Two strictly correlated electrons in an exponential cloud with a dome-shaped core

In continuous three-dimensional space, two electrons have a density ρ that is the sum of a part ∝ √(1 − r²/4) for r < 2, holding 1.2, and a part ∝ exp(−0.4r), holding 0.8. Pairs at distance d repel with w = exp(−d/5)/d. V is the least mean repulsion of any plan, a joint distribution of the two positions with density ρ.

Bounds on the repulsion are rounded outwards (lower ones down, upper ones up). Gaps come from the printed numbers.

The distance is at most r₁ + r₂, with equality on opposite sides of the centre. Its mean is therefore at most ∫rρ ≈ 1.2·1.358 + 0.8·7.5 ≈ 7.630, and as w is falling and convex, V ≥ w(∫rρ) ≥ 0.0284. Convexity also makes it best to match small radii with large ones, since swapping partners brings two distances closer together whenever one pair has both larger radii. With N(r) the mean number within r, the optimal plan has N(r₁) = t and N(r₂) = 2 − t, for t uniform in (0, 1). The two radii meet at r = 1.74.

To bound its energy, cut t into K equal slices. Since w is convex, a pair's mean repulsion in a slice is at least w at its mean distance (Jensen), and at most the chord of w there, drawn across all distances that the positions' ranges allow (w at the least, if they are unbounded). For K = 5, with the chords from unrounded radii:
t | inner radius | outer radius | mean distance | repulsion ≥ | ≤
0 to 0.2 | 0 to 0.936 | 9.80 to ∞ | 0.696 + 13.5 | 0.0041 | 0.0144
0.2 to 0.4 | 0.936 to 1.20 | 6.69 to 9.80 | 1.08 + 8.12 | 0.0172 | 0.0200
0.4 to 0.6 | 1.20 to 1.40 | 4.32 to 6.69 | 1.30 + 5.49 | 0.0378 | 0.0425
0.6 to 0.8 | 1.40 to 1.57 | 1.93 to 4.32 | 1.4876 + 3.0188 | 0.0901 | 0.1074
0.8 to 1 | 1.57 to 1.74 | 1.74 to 1.93 | 1.656 + 1.829 | 0.1429 | 0.1437

Averaging over the slices, with the last upper bound standing for V in gap/V:
K | V ≥ | V ≤ | gap/V | time
1 | 0.0284 | 0.4062 | 628% | <0.01 s
2 | 0.0515 | 0.0954 | 73% | <0.01 s
5 | 0.05842 | 0.06560 | 12% | 0.01 s
20 | 0.06010 | 0.06057 | 0.78% | 0.04 s
100 | 0.0601980 | 0.0602198 | 0.036% | 0.2 s
500 | 0.06020283 | 0.06020387 | 0.0017% | 0.9 s

The dual certificate is the Kantorovich potential u, with u′(r) = w′(r + f), where f is the partner's radius, and u(∞) = 0. Then u(r₁) + u(r₂) − w(d) is greatest on the plan, where it equals 0.1907, so V = ∫ρu − 0.1907. Uncertified values:
r | N(r) | f | w(r + f) | u(r) | u(f)
0.34 | 0.010 | 20.2 | 0.0008 | 0.1907 | 0.0008
0.58 | 0.050 | 14.98 | 0.0029 | 0.1906 | 0.0030
0.85 | 0.152 | 10.9 | 0.0081 | 0.1902 | 0.0086
1.1 | 0.314 | 7.84 | 0.0187 | 0.1892 | 0.0201
1.3 | 0.495 | 5.54 | 0.0372 | 0.1875 | 0.0405
1.4 | 0.600 | 4.316 | 0.0558 | 0.1858 | 0.0606
1.5 | 0.714 | 2.85 | 0.0963 | 0.1829 | 0.1041
1.7 | 0.954 | 1.7785 | 0.1434 | 0.1698 | 0.1643
1.8 | 1.071 | 1.68 | 0.1433 | 0.1628 | 0.1712
3.1 | 1.303 | 1.485 | 0.0872 | 0.0944 | 0.1835
6.7 | 1.601 | 1.20 | 0.0261 | 0.0282 | 0.1885
11 | 1.852 | 0.843 | 0.0079 | 0.0084 | 0.1902